Sturmian bounds for BeH₄⁷⁺ as a piece of the body-centred cubic lattice

Nuclei 1–5, of charges 4, 1, 1, 1, 1, are fixed at (0,0,1), (1,1,0), (2,0,1), (3,1,0) and (4,2,1), in units of 0.6/√3. An electron in ℝ³, at distances r₁, …, r₅ from them, has H = −½Δ − 4/r₁ − 1/r₂ − 1/r₃ − 1/r₄ − 1/r₅ in atomic units. We enclose its ground energy E.

Bounds are rounded outwards (lower ones down, upper ones up), and the ratios Mv/v up for E's lower bound and down for its upper one. Gaps and percentages of −E come from the printed bounds.

The point group is C₁, and no two sites are equivalent. The table gives the distances Rᵢⱼ, the potential of the other charges Zⱼ, and ⟨H⟩ (rounded up) in each nucleus's own 1s orbital. Distances, overlaps and matrices are shown rounded, but used unrounded.
site | to 1 | to 2 | to 3 | to 4 | to 5 | Σ Zⱼ/Rᵢⱼ | 1s energy
1 | 0 | 0.6 | 0.693 | 1.15 | 1.55 | 4.63 | −12.5
2 | 0.6 | 0 | 0.6 | 0.693 | 1.15 | 10.6 | −6.33
3 | 0.693 | 0.6 | 0 | 0.6 | 0.980 | 10.1 | −6.29
4 | 1.15 | 0.693 | 0.6 | 0 | 0.6 | 8.26 | −5.78
5 | 1.55 | 1.15 | 0.980 | 0.6 | 0 | 6.14 | −5.06
Site 1 gives E ≤ −12.5, and merging all 8 units of charge gives E ≥ −32.

In the inner product of −½Δ + k²/2, k/rᵢ = Σₙ Pᵢₙ/n, where Pᵢₙ projects on the n² Sturmians of shell n about site i (hydrogen orbitals, all with exponent k). So H ≥ −k²/2 exactly when K = Σ ZᵢPᵢₙ/n is at most k (Birman–Schwinger). Past shell N, replacing 1/n by 1/(N+1) raises K and gives a lower bound on E, while replacing it by 0 gives an upper bound. As Σₙ Pᵢₙ = 1, either leaves a finite matrix.

For N = 1, K ≤ 4 + ½Σ ZᵢPᵢ₁, and that sum's nonzero eigenvalues are those of Mᵢⱼ = S(Rᵢⱼ)Zⱼ, with the overlap S(R) = (1+kR)e^(−kR). For a positive v, the top one lies between the least and greatest (Mv)ᵢ/vᵢ (Collatz–Wielandt). At k = 6.1, S(0.6) = 0.120, S(0.693) = 0.076, S(0.980) = 0.018, S(1.15) = 0.0072 and S(1.55) = 0.00082. Here are M and a v:
M | 1 | 2 | 3 | 4 | 5 | v | Mv/v
1 | 4 | 0.120 | 0.076 | 0.007 | 0.001 | 2 | 4.103
2 | 0.480 | 1 | 0.120 | 0.076 | 0.007 | 1 | 2.163
3 | 0.305 | 0.120 | 1 | 0.120 | 0.018 | 1 | 1.869
4 | 0.029 | 0.076 | 0.120 | 1 | 0.120 | 1 | 1.375
5 | 0.003 | 0.007 | 0.018 | 0.120 | 1 | 1 | 1.152
So K ≤ 4 + 4.103/2 ≤ 6.1, and E ≥ −18.605.
For the upper bound, K ≥ Σ ZᵢPᵢ₁. At k = 4.1, S(0.6) = 0.296, S(0.693) = 0.224, S(0.980) = 0.090, S(1.15) = 0.051 and S(1.55) = 0.013. Here are M and a v:
M | 1 | 2 | 3 | 4 | 5 | v | Mv/v
1 | 4 | 0.296 | 0.224 | 0.051 | 0.013 | 4 | 4.129
2 | 1.182 | 1 | 0.296 | 0.224 | 0.051 | 1 | 6.025
3 | 0.897 | 0.296 | 1 | 0.296 | 0.090 | 1 | 4.883
4 | 0.206 | 0.224 | 0.296 | 1 | 0.296 | 0 | –
5 | 0.051 | 0.051 | 0.090 | 0.296 | 1 | 0 | –
So K reaches 4.129 ≥ 4.1, and E ≤ −8.405.

More shells, with k tuned, give these bounds in interval arithmetic.
N | functions | tail 8/(N+1) | lower | upper | gap/(−E) | time
1 | 5 | 4 | −18.1 | −8.7 | 74% | 20 ms
2 | 25 | 8/3 | −14.8 | −10.3 | 35% | 20 ms
3 | 70 | 2 | −13.7 | −11.4 | 18% | 20 ms
4 | 150 | 8/5 | −13.3 | −11.9 | 11% | 40 ms
6 | 455 | 8/7 | −12.97 | −12.49 | 3.8% | 0.1 s
8 | 1020 | 8/9 | −12.88 | −12.64 | 1.9% | 0.9 s
10 | 1925 | 8/11 | −12.85 | −12.70 | 1.2% | 3.7 s
From N = 6 to 10 the gap falls like N^−2.3. The upper bound passes site 1's −12.5 by N = 8. An uncertified Ritz calculation in 269 Gaussians gives −12.79.

A cut only misprices the weight beyond it. Here, uncertified, are the N = 10 trial state's weights ⟨Pᵢₙ⟩ in percent, the Gaussians' ⟨1/rᵢ⟩ = −∂E/∂Zᵢ, and the same derivative of the N = 2 lower bound.
site | n=1 | 2 | 3 | 4 | 5 | 6 | 7 | n>7 | ⟨1/rᵢ⟩ | at N=2
1 | 90.3 | 8.5 | 1.1 | 0.1 | <0.1 | <0.1 | <0.1 | <0.1 | 3.90 | 5.00
2 | 13.9 | 37.5 | 27.2 | 7.3 | 4.5 | 2.4 | 1.4 | 5.8 | 1.83 | 2.08
3 | 8.9 | 29.9 | 32.4 | 10.8 | 5.9 | 2.9 | 2.0 | 7.2 | 1.60 | 1.93
4 | 0.9 | 6.2 | 19.8 | 27.1 | 15.6 | 7.9 | 5.3 | 17.2 | 0.961 | 1.70
5 | 0.1 | 0.8 | 4.8 | 15.3 | 23.3 | 16.6 | 8.9 | 30.2 | 0.689 | 1.68
So ⟨−½Δ⟩ ≈ −12.79 + 4×3.90 + 1.83 + 1.60 + 0.961 + 0.689 ≈ 7.9. Cutting only some sites from 6 shells to 2 drops the lower bound from −12.97 to −13.64 for {5} (5.3% of −E), −13.46 for {4} (3.9%), −13.19 for {3} (1.7%), −13.14 for {2} (1.3%) and −12.98 for {1} (0.079%).

Taking one nucleus away, with the others fixed, releases its repulsion less the rise in E:
removed | N | new E | repulsion lost | net energy released
1 | 8 | [−4.2970, −4.2926] | [18.50, 18.51] | [9.94, 10.11]
2 | 8 | [−11.13, −10.89] | [10.64, 10.65] | [8.68, 9.08]
3 | 8 | [−11.34, −11.10] | [10.12, 10.13] | [8.37, 8.77]
4 | 8 | [−11.91, −11.73] | [8.25, 8.26] | [7.13, 7.47]
5 | 10 | [−12.133, −12.058] | [6.13, 6.14] | [5.33, 5.58]
Losing nucleus 1 provably releases most among these.